Borromean windows of AABB and its parts, in soft-core wells

Particles move in the three-dimensional continuum at zero total momentum, with H = Σkᵢpᵢ² + gΣxᵢⱼ v(rᵢⱼ), p = −i∇ and v(r) = 4 exp(−(r/0.3)²) − exp(−r²). Here k = ħ²/2m is 1 for A and 1 for B, and x is 0 for AA, 1 for AB and 1 for BB. Like particles are bosons. For AAB, ABB and AABB, numbered as written, bound the critical g above which H has negative spectrum. Which can be bound while none of their parts is?

Bounds are rounded outwards (lower ones down, upper ones up), which can only narrow a proved window. The table's ratios come from the printed bounds, and are also rounded outwards.

Counting nodes at zero energy shows that p² + gv first binds at g₀ ∈ [3.2572, 3.2573]. So a pair binds at g₀(kᵢ + kⱼ)/x, which is in [6.514, 6.515] for AB and [6.514, 6.515] for BB.
If the kinetic energy T is at least Σaᵢⱼpᵢⱼ², with each pᵢⱼ conjugate to rᵢⱼ, then H ≥ 0 for g ≤ g₀ min(a/x). The naive shares (kᵢ + kⱼ)/(number of bodies − 1) drop each pair's overall motion, and Hall and Post's (kᵢ + kⱼ)(mᵢ + mⱼ)/Σm do not. Better still, take a simplex with squared edges Dᵢⱼ, put (Dⱼₗ − Dᵢₗ)/2Dᵢⱼ of each spectator's pₗ into pᵢⱼ, match T whenever pᵢ = −pⱼ and the rest vanish, and tune D until a is nearly proportional to x. Shares and their equations are exact rationals, used unrounded, and decimals of a/x are rounded down. In the other direction, a trial state has negative energy above g = ⟨T⟩/⟨−Σxv⟩.

AAB. For AB, the naive a/x = 1 gives 3.257, and Hall and Post's 4/3 gives 4.342. Edges D₁₂ = 38 and D₁₃ = 26 give p₁₂ = (p₁ − p₂)/2 and p₁₃ = (p₁ − p₃)/2 − (3/13)p₂. Matching needs
a₁₂ + (361/338) a₁₃ = 2
(1/4) a₁₂ + (725/676) a₁₃ = 2
so T = (4/363) p₁₂² + (676/363) (p₁₃² + p₂₃²). Now a/x ≥ 1.862, and nothing binds up to 6.064.

ABB. For AB and BB, the naive a/x = (1, 1) gives 3.257, and Hall and Post's (4/3, 4/3) gives 4.342. Edges D₁₂ = 1 and D₂₃ = 1 give p₁₂ = (p₁ − p₂)/2 and p₂₃ = (p₂ − p₃)/2. Matching needs
(5/4) a₁₂ + (1/4) a₂₃ = 2
(1/2) a₁₂ + a₂₃ = 2
so T = (4/3) (p₁₂² + p₁₃²) + (4/3) p₂₃². Now a/x ≥ (4/3, 4/3), and nothing binds up to 4.342.

AABB. For AB and BB, the naive a/x = (2/3, 2/3) gives 2.171, and Hall and Post's (1, 1) gives 3.257. Edges D₁₂ = 98, D₁₃ = 75 and D₃₄ = 63 give p₁₂ = (p₁ − p₂)/2, p₁₃ = (p₁ − p₃)/2 − (23/150)p₂ − (2/25)p₄ and p₃₄ = (p₃ − p₄)/2. Matching needs
a₁₂ + 1.7074 a₁₃ ≈ 2
(1/4) a₁₂ + 1.4620 a₁₃ + (1/4) a₃₄ ≈ 2
0.7056 a₁₃ + a₃₄ = 2
so T ≈ 0.01170 p₁₂² + 1.165 (p₁₃² + p₁₄² + p₂₃² + p₂₄²) + 1.178 p₃₄². Now a/x ≥ (1.164, 1.178), and nothing binds up to 3.791.

Sums of correlated Gaussians (their number and time in brackets) give upper bounds. The last column is the critical g relative to the g at which one of the cluster's pairs first binds, so it is at most 1.
cluster | critical g ≥ | ≤, small basis | ≤, large basis | ratio
AAB | 6.064 | 6.562 (8, 0.1 s) | 6.469 (32, 0.9 s) | [0.930, 0.994]
ABB | 4.342 | 5.236 (8, 0.1 s) | 5.177 (32, 1 s) | [0.666, 0.795]
AABB | 3.791 | 4.743 (10, 0.2 s) | 4.707 (48, 7.3 s) | [0.581, 0.723]
AAB is bound with no bound part for 6.469 < g ≤ 6.514. ABB is bound with no bound part for 5.177 < g ≤ 6.514. AABB has negative spectrum before any pair does, but ABB is only excluded up to 4.342, so which of them binds first is undecided.